Order of two Bloch levels at Γ in a body-centred tetragonal lattice with space group I4/mmm

A particle in the infinite continuum has H = −∇² + V, with

V = 3 C₁
C₁ = cos 2x cos y cos z + cos x cos 2y cos z

The coordinates are the phases bᵢ·r of the conventional cell's reciprocal basis, so ∇² = ∂x² + ∂y² + 0.75∂z², with energies in units of ħ²b₁²/2m. Reciprocal vectors G = (h, j, l) have integer entries with h + j + l even, and |G|² = h² + j² + 0.75l².

At Bloch vector k = (0, 0, 0), sector A is even under (x, y, z) → (x, y, −z) and (x, −y, z), and odd under (−x, y, z). Sector B is even under (−x, y, z) and (x, y, −z), and odd under (−y, −x, z). Bound their lowest levels, E_A and E_B, and Δ = E_B − E_A.

Bounds are rounded outwards (lower ones down, upper ones up). Percentages and bounds on Δ come from the printed numbers.

Term by term, V ≥ v = −(3×2) = −6.

Sector A has symmetrized waves of kinetic energy 1.75, 2, 4, …, of which twelve are needed.

function | kinetic energy t | mean square
f₁ = sin x cos z | 1.75 | 1/4
f₂ = sin x cos y | 2 | 1/4
f₃ = sin x cos y cos 2z | 5 | 1/8
f₄ = sin 2x cos y cos z | 5.75 | 1/8
f₅ = sin x cos 2y cos z | 5.75 | 1/8
f₆ = sin 2x cos 2y | 8 | 1/4
f₇ = sin 3x cos z | 9.75 | 1/4
f₈ = sin 3x cos y | 10 | 1/4
f₉ = sin 2x cos 2y cos 2z | 11 | 1/8
f₁₀ = sin 3x cos y cos 2z | 13 | 1/8
f₁₁ = sin 3x cos 2y cos z | 13.75 | 1/8
f₁₂ = sin 2x cos 3y cos z | 13.75 | 1/8

C₁f₁ = −(1/4) f₂ − (1/4) f₃ + (1/4) f₆ + (1/4) f₈ + (1/4) f₉ + (1/4) f₁₀
Vf₁ = −0.75 f₂ − 0.75 f₃ + 0.75 f₆ + 0.75 f₈ + 0.75 f₉ + 0.75 f₁₀
C₁f₂ = −(1/4) f₁ + (1/4) f₄ − (1/4) f₅ + (1/4) f₇ + (1/4) f₁₁ + (1/4) f₁₂
Vf₂ = −0.75 f₁ + 0.75 f₄ − 0.75 f₅ + 0.75 f₇ + 0.75 f₁₁ + 0.75 f₁₂

So f₁ has energy θ = 1.75, and squared couplings (after normalization) w₂ = 0.75² = 0.5625, w₃ = 0.75²/2 = 0.28125, w₆ = 0.75² = 0.5625, w₈ = 0.75² = 0.5625, w₉ = 0.75²/2 = 0.28125 and w₁₀ = 0.75²/2 = 0.28125. Orthogonal to f₁ and f₂, H ≥ t + v ≥ 4 − 6 = −2. So E = −2.01 is a lower bound if the Schur complement of H − E on f₁ and f₂ is nonnegative. Each other function lowers that by at most the product of its couplings over t + v − E, which leaves 1/4 × [[a, b], [b, c]], with
a = 3.76 − 0.28125/1.01 − 0.5625/4.01 − 0.5625/6.01 − 0.28125/7.01 − 0.28125/9.01 ≥ 3.176
c = 4.01 − 0.5625/1.76 − 0.5625/5.76 − 0.5625/9.76 ≥ 3.535
b = −0.75
As a > 0 and ac ≥ b², E_A ≥ −2.01. From above, f₁ + u f₂ has energy (1.75 − 1.5 u + 2 u²)/(1 + u²), and u = 0.85 gives E_A ≤ 1.12.

Sector B starts at t = 1.75, 4, 5.75, …, of which eight are needed.

function | t | mean square
g₁ = cos x cos z − cos y cos z | 1.75 | 1/2
g₂ = cos 2x − cos 2y | 4 | 1
g₃ = cos 2x cos y cos z − cos x cos 2y cos z | 5.75 | 1/4
g₄ = cos 2x cos 2z − cos 2y cos 2z | 7 | 1/2
g₅ = cos 3x cos y − cos x cos 3y | 10 | 1/2
g₆ = cos 3x cos y cos 2z − cos x cos 3y cos 2z | 13 | 1/4
g₇ = cos 3x cos 2y cos z − cos 2x cos 3y cos z | 13.75 | 1/4
g₈ = cos 4x cos y cos z − cos x cos 4y cos z | 17.75 | 1/4

C₁g₁ = −(1/4) g₂ − (1/4) g₄ + (1/4) g₅ + (1/4) g₆
Vg₁ = −0.75 g₂ − 0.75 g₄ + 0.75 g₅ + 0.75 g₆
C₁g₂ = −(1/2) g₁ − (1/2) g₃ + (1/2) g₇ + (1/2) g₈
Vg₂ = −1.5 g₁ − 1.5 g₃ + 1.5 g₇ + 1.5 g₈

Here θ = 1.75, and w₂ = 0.75²×2 = 1.125, w₄ = 0.75² = 0.5625, w₅ = 0.75² = 0.5625 and w₆ = 0.75²/2 = 0.28125. Keeping g₁ and g₂, with E = −0.41 below 5.75 − 6:
a = 2.16 − 0.5625/1.41 − 0.5625/4.41 − 0.28125/7.41 ≥ 1.595
c = 8.82 − 1.125/0.16 − 1.125/8.16 − 1.125/12.16 ≥ 1.558
b = −1.5
As a > 0 and ac ≥ b², E_B ≥ −0.41. From above, g₁ + u g₂ has energy (1.75 − 3 u + 8 u²)/(1 + 2 u²), and u = 0.28 gives E_B ≤ 1.33.

So far −1.53 ≤ Δ ≤ 3.34, which leaves the order open. Now let P project on a sector's n functions of least kinetic energy, listed above or not. Ritz's upper bound ignores the rest. Schur's lower bound keeps the couplings to them, but lowers V to −6 among them. Aronszajn's lowers W = V + 6 ≥ 0 to WP(PWP)⁻¹PW, and also bounds the second level, which Temple's inequality needs.

sector | n | Ritz (upper) | Schur | Aronszajn | Temple | (upper − best lower)/splitting | time
A | 1 | 1.75 | −4.11 | −4.01 | no bound | 2104% | 3 ms
A | 3 | 1.12 | −1.13 | −1.07 | no bound | 800% | 2 ms
A | 7 | 1.01 | 0.48 | 0.53 | −1.21 | 175% | 2 ms
A | 17 | 0.873 | 0.831 | 0.833 | 0.663 | 15% | 3 ms
A | 38 | 0.8509 | 0.8495 | 0.8495 | 0.8333 | 0.51% | 5 ms
A | 85 | 0.8498767 | 0.8498723 | 0.8498724 | 0.8497626 | 0.0016% | 12 ms
B | 1 | 1.75 | −2.30 | −2.11 | no bound | 1410% | 3 ms
B | 3 | 1.32 | 0.30 | 0.40 | −1.93 | 336% | 2 ms
B | 7 | 1.164 | 1.088 | 1.091 | 0.981 | 27% | 2 ms
B | 17 | 1.1247 | 1.1232 | 1.1232 | 1.1159 | 0.55% | 3 ms
B | 38 | 1.123609 | 1.123585 | 1.123585 | 1.123363 | 0.0088% | 6 ms
B | 84 | 1.12358893 | 1.12358890 | 1.12358890 | 1.12358851 | 1.1×10⁻⁵% | 12 ms

Hence 0.27371220 ≤ Δ ≤ 0.27371653, and A is lower. Among all the levels at this k (uncertified), E_A is shared by bands 3 and 4 and E_B is band 5.

First-order perturbation theory gives Δ = 0, missing the splitting. Second order gives 1.75 − 0.5625/0.25 − 0.28125/3.25 − 0.5625/6.25 − 0.5625/8.25 − 0.28125/9.25 − 0.28125/11.25 ≈ −0.800 for A, which is provably too low, by about 603% of |Δ|. For B it gives 1.75 − 1.125/2.25 − 0.5625/5.25 − 0.5625/8.25 − 0.28125/11.25 ≈ 1.050, which is provably too low, by about 27% of |Δ|.

Against E_B ≈ 1.1236, at n = 7 the Ritz value, 1.1638, is 0.0402 too high and the Schur bound, 1.0884, is 0.0352 too low. The omitted part of the state has mean kinetic energy 14 and mean potential −0.3 (uncertified), where the bound assumes −6. Giving every omitted function the least of their kinetic energies, 11.75, makes the Schur bound 1.0520, which multiplies its error by 2.0.